Lowest level of a quantum-well structure with 500 meV barriers

In this cross-section the outer rectangles reach to infinity. The inner columns are 8 and 3 nm wide, and the inner row is 4 nm high.

  1    2   [3]   4
  5   [6]  [7]   8
  9   10   11   12

Brackets mark the well material, with V = 0 and effective mass m = 0.04. Elsewhere V = 500 meV and m = 0.08. Bound the lowest level E of −∇·c∇ + V in the plane, where c = (38.1/m) meV·nm², and its binding energy below the continuum of the quantum wells. Then bound the probabilities of some well-occupied rectangles.

Bounds, including those on the binding energy and probabilities, are rounded outwards (lower ones down, upper ones up). Gaps, binding energies and the probabilities' ranges come from the printed bounds.

In meV and nm, c = 952.5 in the well and 476.3 outside. Motion along any one column or row costs at least that line's one-dimensional lowest level ε.

line | well widths | ε ≥
column 1, 5, 9 | no well | 500
column 2, 6, 10 | 4 nm | 156
column 3, 7, 11 | unbounded | 0
column 4, 8, 12 | no well | 500
row 1, 2, 3, 4 | 3 nm | 207
row 5, 6, 7, 8 | 11 nm | 42.6
row 9, 10, 11, 12 | no well | 500

The outermost lines put the continuum's edge between 207.035 and 207.036. With ε as the potential along the other axis, and the smaller c throughout, the adiabatic bound is E ≥ 123.7 by columns and 138.6 by rows. Hard walls around an 11×4 nm rectangle give E ≤ 952.5×137π²/1936 ≤ 665.3, too high to show binding.

Hersch's method gives each shared border its own number p, and adds p∫ψ² over that border to the energy on one side and −p∫ψ² on the other, which changes nothing in total. Each rectangle then separates into intervals with these Robin coefficients at their ends (c∂ψ/∂n + pψ = 0), and E is at least the lowest rectangle's level. The table gives each interval's two coefficients and its ground state, with rounded constants and coordinates measured within the rectangle, and adds up the exact levels, each rounded down.

rectangle | x ends: ground state | y ends: ground state | level ≥
1 | (open, −40): exp(0.0840x) | (−390, open): exp(−0.819y) | 500 − 3.4 − 319.4 = 177.2
2 | (40, −260): cosh(0.546x + 0.16) | (−300, open): exp(−0.630y) | 500 − 142.1 − 189.0 = 168.9
3 | (260, 390): cos(0.437x − 0.56) | (−100, open): exp(−0.105y) | 181.9 − 10.5 = 171.4
4 | (−390, open): exp(−0.819x) | (−30, open): exp(−0.0630y) | 500 − 319.4 − 1.9 = 178.7
5 | (open, −450): exp(0.945x) | (280, 390): sin(0.481(4−y) + 0.53) | 500 − 425.2 + 110.2 = 185.0
6 | (450, 40): sin(0.180x + 0.36) | (400, 300): cos(0.381y − 0.83) | 30.7 + 138.3 = 169.0
7 | (−40, 420): sin(0.284(3−x) + 0.57) | (410, 100): cos(0.315y − 0.94) | 76.7 + 94.5 = 171.2
8 | (−420, open): exp(−0.882x) | (280, 30): sin(0.318y + 0.50) | 500 − 370.4 + 48.0 = 177.6
9 | (open, −280): exp(0.588x) | (open, −280): exp(0.588y) | 500 − 164.7 − 164.7 = 170.6
10 | (280, 40): sin(0.204x + 0.33) | (open, −400): exp(0.840y) | 500 + 19.7 − 336.0 = 183.7
11 | (−40, 280): sin(0.279(3−x) + 0.44) | (open, −410): exp(0.861y) | 500 + 36.9 − 353.0 = 183.9
12 | (−280, open): exp(−0.588x) | (open, −280): exp(0.588y) | 500 − 164.7 − 164.7 = 170.6

Hence E ≥ 168.9, set by rectangle 2. Subdividing tightens this. Each row below uses the optimal p on its grid for the lower bound, and Rayleigh–Ritz with piecewise biquadratic functions for the upper one. Those end in exponential tails.

parts per inner side | per open side | numbers p | lower | upper | gap/binding | time
1 | 1 | 17 | 171.1 | 197.2 | 93% | 10 ms
2 | 2 | 82 | 177.0 | 180.4 | 12% | 20 ms
4 | 4 | 356 | 178.28 | 179.07 | 2.8% | 60 ms
8 | 8 | 1480 | 178.71 | 178.91 | 0.71% | 0.3 s
16 | 17 | 6484 | 178.844 | 178.893 | 0.17% | 1.6 s

It binds by 28.142 to 28.192 meV (the table divides by the first), where the adiabatic bound allows 68.5 and the certificate 38.2.

Add a potential ±v where the ground state has probability P. As a trial state it gives E(±v) ≤ E ± vP, so with E ≤ 178.893, Hersch's lower bounds on E(+v) and E(−v) confine P.

place | v | E(+v) ≥ | E(−v) ≥ | proved range of P | best trial state
6 | 5 | 181.091 | 176.258 | 43.9% to 52.7% | 48.4%
7 | 5 | 179.690 | 177.721 | 15.9% to 23.5% | 19.7%
3 | 5 | 179.461 | 177.918 | 11.3% to 19.5% | 15.3%
2 | 5 | 179.062 | 178.368 | 3.3% to 10.5% | 7.0%
the barrier | 5 | 179.542 | 177.886 | 12.9% to 20.2% | 16.6%